A perturbation series with a proved remainder for a linear rotor in an axial field

A linear rotor has H = L² + V with V = gP and P = −2 cos θ + cos³θ, in units of its rotational constant. E₀ is its lowest energy. Enclose E₀ for every g ≥ 0.

Bounds are rounded outwards (lower ones down, upper ones up). Percentage gaps come from the rounded numbers as printed.

The ground state has no node, so work among functions of θ alone. Here ∇²ψ = ψ″ + ψ′ cot θ, with weight sin θ. Put c = cos θ ∈ [−1, 1].

For W = w(c) sin θ, E₀ lies between the extremes of the local energy of exp(−∫W), U = V + div W − W², where div W = 2cw − (1 − c²)dw/dc. Expand W = gW₁ + g²W₂, and make U constant order by order. At order k, div Wₖ must be a source's mean minus that source, where ⟨cⁿ⁺²⟩/⟨cⁿ⟩ = (n + 1)/(n + 3) and odd moments vanish.

Order 1. The source is P = c³ − 2c, with mean 0. So div W₁ = 2c − c³ and W₁ = (3/4 − c²/4) sin θ.

Order 2. The source is −W₁² = c⁶/16 − 7c⁴/16 + 15c²/16 − 9/16, with mean 1/112 − 7/80 + 5/16 − 9/16 = −23/70. So div W₂ = −c⁶/16 + 7c⁴/16 − 15c²/16 + 131/560 and W₂ = (−c⁵/112 + 11c³/140 − 131c/560) sin θ.

What remains is U = −23g²/70 + g³A − g⁴W₂², with A = −2W₁W₂ = c⁹/224 − 2c⁷/35 + 23c⁵/80 − 41c³/70 + 393c/1120. Now
  1120A + 33759/256 = (c + 1/2)²[(1 − c)[(c + 1)[(1 − c)[(c + 1)[(1 − c)[5(c + 1)(1 − c) + 181/4] + 5/4] + 2721/16] + 103/8] + 13673/64] + 3751/64] + (1331/256)(1 − c) ≥ 0
  33759/256 − 1120A = (c − 1/2)²[(c + 1)[(1 − c)[(c + 1)[(1 − c)[(c + 1)[5(c + 1)(1 − c) + 181/4] + 5/4] + 2721/16] + 103/8] + 13673/64] + 3751/64] + (1331/256)(c + 1) ≥ 0
and as |cⁿ sin θ| ≤ √(nⁿ/(n + 1)ⁿ⁺¹), |W₂| ≤ (1/560)(125√5/216 + 33√3/4 + 131/2) ≤ √(1/47). So
  −23g²/70 − 33759g³/286720 − g⁴/47 ≤ E₀ ≤ 33759g³/286720 − 23g²/70

At three couplings, the last bounds on E₀ and their gap as a share of the second-order term are
g | lower | upper | numerical (uncertified) | size of that term | gap
1/16 | −0.001313 | −0.001254 | −0.001283 | 0.00128 | 4.6%
1/4 | −0.0225 | −0.0186 | −0.0204 | 0.0205 | 19%
1 | −0.468 | −0.210 | −0.293 | 0.329 | 78%